Barta's bound for the Heisenberg model on an 11-site fragment of the honeycomb lattice

For 11 spins 1/2, H = Σ Sᵢ·Sⱼ over 11 bonds: 1–2, 1–3, 2–4, 3–5, 4–6, 5–6, 5–8, 6–9, 7–8, 8–11, 9–10. Bound the lowest energy E with total Sᶻ = 1/2, and the step from E to the lowest energy with Sᶻ = 3/2.

Bounds are rounded outwards (lower ones down, upper ones up) unless marked “about”. Errors and the step's range come from the printed bounds.

Rotating the sublattice {2,3,6,8,10} by π about z (Marshall) makes every exchange element −1/2, so E ≥ min Hψ/ψ for any ψ > 0 on the 462 configurations with 5 spins down. By Lieb–Mattis the ground state has spin (6 − 5)/2 = 1/2, so E is its energy. If a counts antiparallel bonds, ψ = 1 has Hψ/ψ = 2.75 − a. As a is at most 11 and averages 11×2×5×6/(11×10) = 6, −8.25 ≤ E ≤ −3.250.

Take ψ = tᵃ with t = 1.37. Exchanging an antiparallel bond's spins adds −½t^(the change in a) to the diagonal energy. The worst configuration at each a:
a | configurations | down spins of the worst | Hψ/ψ
11 | 1 | {2,3,6,8,10} | −2.75 − ½(t⁻¹ + 5t⁻² + 3t⁻³ + 2t⁻⁴) ≥ −5.315
10 | 4 | {1,4,5,8,9} | −2.25 − ½(2 + 2t⁻¹ + 4t⁻² + 2t⁻³) ≥ −5.435
9 | 18 | {1,4,5,8,10} | −1.75 − ½(t + 3 + 2t⁻¹ + 3t⁻²) ≥ −5.465
8 | 56 | {2,5,6,8,10} | −1.25 − ½(t³ + 3 + 3t⁻¹ + t⁻²) ≥ −5.397
7 | 104 | {2,3,5,8,10} | −0.75 − ½(t⁴ + t + 4 + t⁻²) ≥ −5.463
6 | 99 | {1,4,6,7,9} | −0.25 − ½(t⁴ + t² + t + 2 + t⁻²) ≥ −4.902
5 | 94 | {3,4,5,6,10} | 0.25 − ½(t⁴ + 2t² + t + t⁻¹) ≥ −4.439
4 | 64 | {1,3,5,6,9} | 0.75 − ½(t⁴ + t³ + t² + t) ≥ −3.921
3 | 19 | {3,5,6,9,10} | 1.25 − ½(t⁴ + t³ + t²) ≥ −2.736
2 | 3 | {7…11} | 1.75 − ½(t⁴ + t³) ≥ −1.298
So E ≥ −5.465. Raising t worsens the row a = 7, and lowering it a = 9. Numerically, those values of a hold 16% and 22% of the true state's weight.

For comparison, H is the sum of the stars of 1, 2 and 3 bonds around {2,3,6,8,10}, with the minima −(1 + 2)/4, −(2 + 2)/4 and −(3 + 2)/4, so E ≥ −0.75 − 2×1 − 2×1.25 = −5.25.

The eigenvector certifies −4.76559 ≤ E ≤ −4.76558. Barta's and Rayleigh's bounds, each optimized, with parameters counted after symmetry and errors relative to that upper end:
  tᵃ (1 parameter): −5.464 (15%) and −4.475 (6.1%)
  a factor per bond and site (19 parameters): −4.997 (4.9%) and −4.661 (2.2%)
  + pairs at distance 2 (32 parameters, 0.1 s): −4.940 (3.7%) and −4.748 (0.37%)
  + all pairs (45 parameters, 0.2 s): −4.866 (2.1%) and −4.7615 (0.086%)
Rayleigh's best t is about 1.628, and at its unrounded value Barta's bound is about −7.3.

With 4 spins down, such functions give [−4.364, −4.2479]. So by them alone the step lies between −4.364 + 4.7615 = 0.3975 and −4.2479 + 4.866 = 0.6181. That sector's eigenvector certifies [−4.25408, −4.25407], and the two eigenvectors narrow the difference to [0.5115, 0.51152].